Proving Temple's hypothesis for ¹A₁, ³A₁ and ³E in two electrons on charges 1, 1/2, 1, 1 and 1 (trigonal bipyramid, R = 2 bohr)

Two electrons move in the continuum around fixed point charges: X(1) and X(2) are the poles of a trigonal bipyramid with every edge R, and X(3), X(4) and X(5) go round its equator, where R = 2. In atomic units Ĥ = h₁ + h₂ + 1/r₁₂, with h = −∇²/2 − 1/r_X(1) − (1/2)/r_X(2) − 1/r_X(3) − 1/r_X(4) − 1/r_X(5). Energies omit the Coulomb energy among the centres, 3·(1/2)/2 + 6·1/2 + (1/2)/3.266 ≈ 3.903. The point group is C3v, with X(1) at (0, 0, 1.45), X(2) at (0, 0, −1.81) and X(3) at (1.15, 0, −0.18) and the others placed by symmetry. In each of the sectors ¹A₁ (totally symmetric), ³A₁ and ³E (transforming like x), the levels are E₀ ≤ E₁ ≤ …, with each multiplet counted once. How much repulsion must a bound on E₁ keep for Temple's inequality to bound E₀?

Bounds are rounded outwards (lower ones and ρ down, upper ones up). Gaps and widths come from the printed numbers, and the gaps are rounded up.

For a normalized ψ of K symmetrized correlated Gaussians, λ = ⟨Ĥ⟩ is an upper bound and r = (Ĥ − λ)ψ is the residual. If λ < ρ ≤ E₁, then (Ĥ − E₀)(Ĥ − ρ) ≥ 0, which gives Temple's E₀ ≥ λ − ‖r‖²/(ρ − λ). Even with half its kinetic energy, h is certified to stay above −3.1. So with T the electrons' kinetic energy and any s > 0, Ĥ + c ≥ (T + s)/2 for c = 6.2 + s/2. Dividing the product by Ĥ + c discounts the residual's short wavelengths, and gives the weighted bound E₀ ≥ λ − μ(ρ + c)/(ρ − λ) for a certified μ ≥ 2⟨r|(T + s)⁻¹|r⟩. Both norms are rounded up far enough to cover the rounding of λ.

The states of h below −0.49 are counted by the eigenvalues above 1 of its Birman–Schwinger kernel. Expanding that in 1425 Sturmians, with a bound on the rest, shows that eigenvalue number 30 is at most 0.941, so there are only 29: 10×a₁ + 9×e + a₂. Gaussian orbitals |i⟩ approximate those, and 2×a₁ + 2×e more, marked °, allow for correlation. Bounds on their residuals prove h ≥ Σ eᵢ|i⟩⟨i| − 0.49(1 − P), where P projects on all 35. These are the main ones used below, with their radius about the centre of charge, their mean inverse distance from each kind of centre (which shows where they sit) and their e:

orbital | √⟨r²⟩ | ⟨1/r_X(1)⟩ | ⟨1/r_X(2)⟩ | ⟨1/r_X(3)⟩ | e
1a₁ | 1.37 | 0.69 | 0.52 | 0.77 | −2.5883
2a₁ | 1.89 | 0.97 | 0.55 | 0.54 | −1.8319
1e | 1.79 | 0.49 | 0.46 | 0.74 | −1.8091
3a₁ | 2.60 | 0.50 | 0.69 | 0.46 | −1.2605
4a₁ | 2.9 | 0.44 | 0.40 | 0.43 | −1.1465
2e | 2.8 | 0.42 | 0.34 | 0.45 | −1.0550
3e | 2.9 | 0.39 | 0.40 | 0.41 | −1.0206
5a₁ | 3.9 | 0.39 | 0.31 | 0.31 | −0.8749
4e | 3.9 | 0.29 | 0.29 | 0.35 | −0.8749
6a₁ | 5.0 | 0.28 | 0.28 | 0.27 | −0.6830
7e | 5.3 | 0.24 | 0.22 | 0.26 | −0.5987
10a₁ | 6.7 | 0.23 | 0.19 | 0.20 | −0.5202
11a₁° | 3.7 | 0.57 | 0.44 | 0.49 | −0.3437

Without repulsion a configuration has its bare energy, the sum of its e. A state with an electron outside P is only known to lie above −2.5883 − 0.49 = −3.0783, a ceiling on every bound from these orbitals. Bazley's projection restores part of the repulsion: by Cauchy–Schwarz, 1/r₁₂ is at least the operator that is (Q r₁₂ Q)⁻¹ on a set Q of configurations and 0 elsewhere, so that replacement lowers every level. A bound is set either by an eigenvalue of the matrix inside Q or by something left outside. Q starts from the lowest two configurations. Each later step adds the lowest one outside if that holds the bound down, and otherwise the one that gains most at that step. The first few give a certificate: with their bare energies D on a diagonal and a rounded matrix M ≥ Q r₁₂ Q, completing squares in D + M⁻¹ − x leaves as many negative ones as there are eigenvalues below x. That is done with the exact M⁻¹ and shown rounded, without terms under 0.0005, and rounding M and x can leave it a little below the table's row for the same configurations. The conclusions use each table's last row, and not these short certificates. Each table also shows how far below λ the two bounds on E₀ fall with that ρ, rounded up.

¹A₁ has 12·13/2 (a₁⊗a₁) + 11·12/2 (e⊗e) + 1·2/2 (a₂⊗a₂) = 145 configurations. With K = 128 (74 s), λ = −4.5268084, ‖r‖² = 0.0228, s = 1, c = 6.7 and μ = 1.33×10⁻⁵.

added to Q | its bare energy | ρ set by | ρ | ρ − λ | Temple gap | weighted gap
nothing |  | 1a₁ 2a₁ | −4.421 | 0.1058084 | 0.216 | 0.0002865
(1a₁)² | −2.5883 − 2.5883 = −5.1766 | 1a₁ 2a₁ | −4.421 | 0.1058084 | 0.216 | 0.0002865
1a₁ 2a₁ | −2.5883 − 1.8319 = −4.4202 | Q's matrix | −3.883 | 0.6438084 | 0.0355 | 0.0000582
1a₁ 5a₁ | −2.5883 − 0.8749 = −3.4632 | Q's matrix | −3.872 | 0.6548084 | 0.0349 | 0.0000575
2a₁ 4a₁ | −1.8319 − 1.1465 = −2.9784 | Q's matrix | −3.866 | 0.6608084 | 0.0346 | 0.0000571
1e 3e | −1.8091 − 1.0206 = −2.8297 | Q's matrix | −3.862 | 0.6648084 | 0.0343 | 0.0000568
1a₁ 10a₁ | −2.5883 − 0.5202 = −3.1085 | Q's matrix | −3.859 | 0.6678084 | 0.0342 | 0.0000566
all 145 |  | Q's matrix | −3.839 | 0.6878084 | 0.0332 | 0.0000554

Dropping the repulsion already gives ρ > λ. For the first three, with x = −3.873:

rows of M | rows of M⁻¹, to four decimals | diagonal of D + M⁻¹ − x
1.777  −0.006  0.009 | 0.5628  0.0015  −0.0011 | −0.7408
−0.006  1.860  −0.468 | 0.0015  0.5545  0.0670 | 0.0073
0.009  −0.468  3.873 | −0.0011  0.0670  0.2663 | 0.6761

The quadratic form is about −0.741(v₁ − 0.002v₂ + 0.002v₃)² + 0.676(v₃ + 0.099v₂)² + 0.0007v₂². Outside Q nothing is below 1a₁ 3a₁ at −3.8488, so E₁ ≥ −3.873, against the table's −3.872.

³A₁ has 12·11/2 (a₁⊗a₁) + 11·10/2 (e⊗e) = 121 configurations. With K = 128 (74 s), λ = −3.971813, ‖r‖² = 0.0369, s = 1, c = 6.7 and μ = 3.03×10⁻⁵.

added to Q | its bare energy | ρ set by | ρ | ρ − λ | Temple gap | weighted gap
nothing |  | 1a₁ 3a₁ | −3.849 | 0.122813 | 0.301 | 0.000704
1a₁ 2a₁ | −2.5883 − 1.8319 = −4.4202 | 1a₁ 3a₁ | −3.849 | 0.122813 | 0.301 | 0.000704
1a₁ 3a₁ | −2.5883 − 1.2605 = −3.8488 | 1a₁ 4a₁ | −3.735 | 0.236813 | 0.156 | 0.000380
1a₁ 4a₁ | −2.5883 − 1.1465 = −3.7348 | Q's matrix | −3.493 | 0.478813 | 0.0771 | 0.000203
1a₁ 6a₁ | −2.5883 − 0.6830 = −3.2713 | Q's matrix | −3.488 | 0.483813 | 0.0763 | 0.000202
1a₁ 11a₁° | −2.5883 − 0.3437 = −2.9320 | Q's matrix | −3.483 | 0.488813 | 0.0755 | 0.000200
2a₁ 5a₁ | −1.8319 − 0.8749 = −2.7068 | Q's matrix | −3.481 | 0.490813 | 0.0752 | 0.000199
all 121 |  | Q's matrix | −3.473 | 0.498813 | 0.0740 | 0.000197

Dropping the repulsion already gives ρ > λ. For the first three, with x = −3.495:

rows of M | rows of M⁻¹, to four decimals | diagonal of D + M⁻¹ − x
2.45  −0.08  −0.05 | 0.4087  0.0122  0.0076 | −0.5165
−0.08  2.79  −0.19 | 0.0122  0.3604  0.0232 | 0.0066
−0.05  −0.19  2.98 | 0.0076  0.0232  0.3372 | 0.0974

The quadratic form is about −0.516(v₁ − 0.024v₂ − 0.015v₃)² + 0.0975(v₃ + 0.240v₂)² + 0.0012v₂². Outside Q nothing is below 1a₁ 5a₁ at −3.4632, so E₁ ≥ −3.495, against the table's −3.493.

³E has 12·11 (a₁⊗e) + 11·10/2 (e⊗e) + 11·1 (e⊗a₂) = 198 configurations. With K = 128 (73 s), λ = −3.937774, ‖r‖² = 0.0260, s = 1, c = 6.7 and μ = 3.18×10⁻⁵.

added to Q | its bare energy | ρ set by | ρ | ρ − λ | Temple gap | weighted gap
nothing |  | 1a₁ 2e | −3.644 | 0.293774 | 0.0886 | 0.000331
1a₁ 1e | −2.5883 − 1.8091 = −4.3974 | 1a₁ 2e | −3.644 | 0.293774 | 0.0886 | 0.000331
1a₁ 2e | −2.5883 − 1.0550 = −3.6433 | 2a₁ 1e | −3.641 | 0.296774 | 0.0877 | 0.000328
2a₁ 1e | −1.8319 − 1.8091 = −3.6410 | 1a₁ 3e | −3.609 | 0.328774 | 0.0791 | 0.000299
1a₁ 3e | −2.5883 − 1.0206 = −3.6089 | 1a₁ 4e | −3.464 | 0.473774 | 0.0549 | 0.000218
1a₁ 4e | −2.5883 − 0.8749 = −3.4632 | Q's matrix | −3.297 | 0.640774 | 0.0406 | 0.000169
1a₁ 7e | −2.5883 − 0.5987 = −3.1870 | Q's matrix | −3.293 | 0.644774 | 0.0404 | 0.000169
all 198 |  | Q's matrix | −3.280 | 0.657774 | 0.0396 | 0.000166

Dropping the repulsion already gives ρ > λ. For the first three, with x = −3.298:

rows of M | rows of M⁻¹, to four decimals | diagonal of D + M⁻¹ − x
2.39  −0.09  0.00 | 0.4189  0.0130  0.0000 | −0.6805
−0.09  2.89  0.00 | 0.0130  0.3464  0.0000 | 0.0011
0.00  0.00  2.50 | 0.0000  0.0000  0.4000 | 0.0570

The quadratic form is about −0.680(v₁ − 0.019v₂)² + 0.0570v₃² + 0.0014v₂². Outside Q nothing is below 1a₁ 3e at −3.6089, so E₁ ≥ −3.6089.

Below, E₀ is enclosed by λ and the smallest gap. Separate Ritz calculations bound E₁ from above. The width of E₀'s enclosure is given relative to the ionization energy (the ion's ground energy, from a separate trial function, less this level's upper bound: −2.588 + 4.526 = 1.938 for ¹A₁, −2.588 + 3.971 = 1.383 for ³A₁, −2.588 + 3.937 = 1.349 for ³E).

sector | leading configurations of E₀ → E₁ (uncertified) | E₀ | width | E₁ | E₁ − E₀
¹A₁ | (1a₁)² (96%) → 1a₁ 2a₁ (93%) | [−4.5268638, −4.5268084] | 0.0029% | [−3.839, −3.795] | [0.687, 0.732]
³A₁ | 1a₁ 2a₁ (98%) → 1a₁ 3a₁ (89%) | [−3.972010, −3.971813] | 0.014% | [−3.473, −3.461] | [0.498, 0.512]
³E | 1a₁ 1e (98%) → 1a₁ 2e (93%) | [−3.937940, −3.937774] | 0.012% | [−3.28, −3.266] | [0.657, 0.672]

The second Ritz value of ψ's Gaussians, −3.779 in ¹A₁, −3.456 in ³A₁ and −3.195 in ³E, is above E₁ and would be a false ρ. The lowest triplet is ³A₁, as the same methods give ³E ≥ −3.937940 and ³A₂ ≥ −3.1899.